The ground-state spin of V₁₄Cr₂ as a 16-site fragment of the triangular lattice

Sites 1, 2, 3, 5…12, 14, 15, 16 are V⁴⁺ (s = 1/2); sites 4, 13 are Cr³⁺ (s = 3/2). H = Σ J Sᵢ·Sⱼ over 23 bonds (model values, cm⁻¹):
J = 200 on 1–2, 2–5, 3–7, 5–6, 5–8, 6–8, 6–9, 8–9, 8–11, 9–11, 9–12, 10–14, 11–12, 12–15, 15–16
J = 30 on 2–4, 3–4, 4–5, 4–7, 10–13, 12–13, 13–14, 13–15
Without diagonalizing, which total spin from 0 to 10 has the least energy E(S)? M is the total Sᶻ.

Bounds are rounded outwards (lower ones down, upper ones up). Differences and the percentage come from the printed bounds.

Lieb–Mattis fails on the loop 2–4–5–2, with its 3 antiferromagnetic bonds. A best collinear state turns 2, 3, 6, 8, 10, 12, 16 down and frustrates 4–5, 4–7, 6–8, 9–11, 13–14, 13–15, for an energy −930 + 2×190 = −550 and |M| = 3. Others tie with it at |M| = 0. A matrix-product state certifies E(0) ≤ −1197.8. Any sector with a lower bound above that is out.

Split H − 230M into solvable pieces, whose minima add up to a lower bound. S(A) sums the spins on the sites A, and a ⊗ b → c gives the sizes of two spins and of their sum. M′ is a piece's own M:
  130 S₁·S₂ − 130M′ is least at 1/2 ⊗ 1/2 → 0: 130×(−0.75) − 130×0 = −97.5; likewise S₁₅·S₁₆
  170 S₃·S₇ − 155M′ is least at 1/2 ⊗ 1/2 → 0: 170×(−0.75) − 155×0 = −127.5; likewise S₁₀·S₁₄
  100 S₆·S₉ − 100M′ is least at 1/2 ⊗ 1/2 → 0: 100×(−0.75) − 100×0 = −75; likewise S₈·S₁₁
  70 S₂·S(1,5) − 55M′ is least at 1/2 ⊗ 1 → 1/2: 70×(−1) − 55×(1/2) = −97.5; likewise S₁₅·S(12,16)
  100 S₅·S(2,6,8) is least at 1/2 ⊗ 3/2 → 1: 100×(−1.25) = −125; likewise S₁₂·S(9,11,15)
  15 S(2,4,5)² − 45M′ is least at spin 1/2: 15×0.75 − 45×(1/2) = −11.25; likewise S(12,13,15)²
  15 S(3,4,7)² − 75M′ is least at spin 3/2: 15×3.75 − 75×(3/2) = −56.25; likewise S(10,13,14)²
  50 S(5,6,8)² − 130M′ is least at spin 1/2: 50×0.75 − 130×(1/2) = −27.5; likewise S(9,11,12)²
  50 S(6,8,9)² is least at spin 1/2: 50×0.75 = 37.5; likewise S(8,9,11)²
Bonds in several pieces get their full J: 130 + 70 = 200 on 1–2; 100 + 70 + 30 = 200 on 2–5; 170 + 30 = 200 on 3–7; 2×100 = 200 on 5–6, 5–8, 6–8, 6–9, 8–9 (and bonds equivalent by symmetry). The pieces' fields total 130 + 55 = 185 on 1, 16; 130 + 55 + 45 = 230 on 2, 5, 12, 15; 155 + 75 = 230 on 3, 7, 10, 14; 75 + 45 = 120 on 4, 13; 130 + 100 = 230 on 6, 8, 9, 11. The field missing on single spins costs at most 2×45×(1/2) + 2×110×(3/2) = 375. Subtract the squares' s(s+1) terms, 765. The sum is −2×97.5 − 2×127.5 − 2×75 − 2×97.5 − 2×125 − 2×11.25 − 2×56.25 − 2×27.5 + 2×37.5 − 375 − 765 = −2300, so at M = S, E(S) ≥ −2300 + 230S. That reaches −1197.8 at S ≈ 4.79, and excludes S ≥ 5.

A moment bound minimizes ⟨H⟩ requiring only ⟨O†O⟩ ≥ 0 for spin polynomials O of a given degree (at degree 3, scalars and vectors on connected sites), and that S² acts as S(S+1) in the moments used. Optimality adds two facts about a sector's lowest state: ⟨[H, Sᵢ·Sⱼ×Sₖ]⟩ = 0, and ⟨[O, [H, O]]⟩ ≥ 0 for O = Σ c Sᵢ·Sⱼ. Certified bounds on E(S) (costs are for S = 0), with a dash where one wasn't run:
S | multiplets | degree 1 (50 moments, <0.1 s) ≥ | degree 2 (1822, 5 s) ≥ | + optimality (1822, 8 s) ≥ | + degree 3 (3733, 28 s) ≥ | trial ≤
0 | 3068 | −1701.2 | −1203.5 | −1201.3 | −1198.2 | −1197.8
1 | 7982 | −1701.2 | −1203.7 | −1201.2 | −1197.9 | −1197.4
2 | 9970 | −1701.2 | −1203.2 | −1200.7 | −1197.2 | −1196.7
3 | 8968 | −1701.2 | −1201.1 | −1198.7 | −1195.9 | –
4 | 6264 | −1682.8 | −1111.8 | – | – | –
The spins not listed are already excluded.

Degree 1 removes none; degree 2 removes S = 4; optimality removes none; degree 3 removes S = 2 and 3. E(0) is enclosed to 0.4 cm⁻¹ (0.033% of 1197.8). The bounds don't decide between S = 0 and 1. The trial energy for S = 1 is 0.4 cm⁻¹ above that for 0, and E(1) is enclosed to 0.5.

Uncertified, symmetrized ⟨Sᵢ·Sⱼ⟩ at S = 0 in the last relaxation (trial state in brackets), for one bond of each symmetry class: −0.68 (−0.68) on 1–2, −0.08 (−0.09) on 2–4, −0.22 (−0.22) on 2–5, 0.00 (0.00) on 3–4, −0.75 (−0.75) on 3–7, −0.28 (−0.27) on 4–5, −0.47 (−0.47) on 5–6, −0.32 (−0.32) on 5–8, 0.13 (0.13) on 6–8, −0.47 (−0.47) on 6–9, −0.32 (−0.32) on 8–9.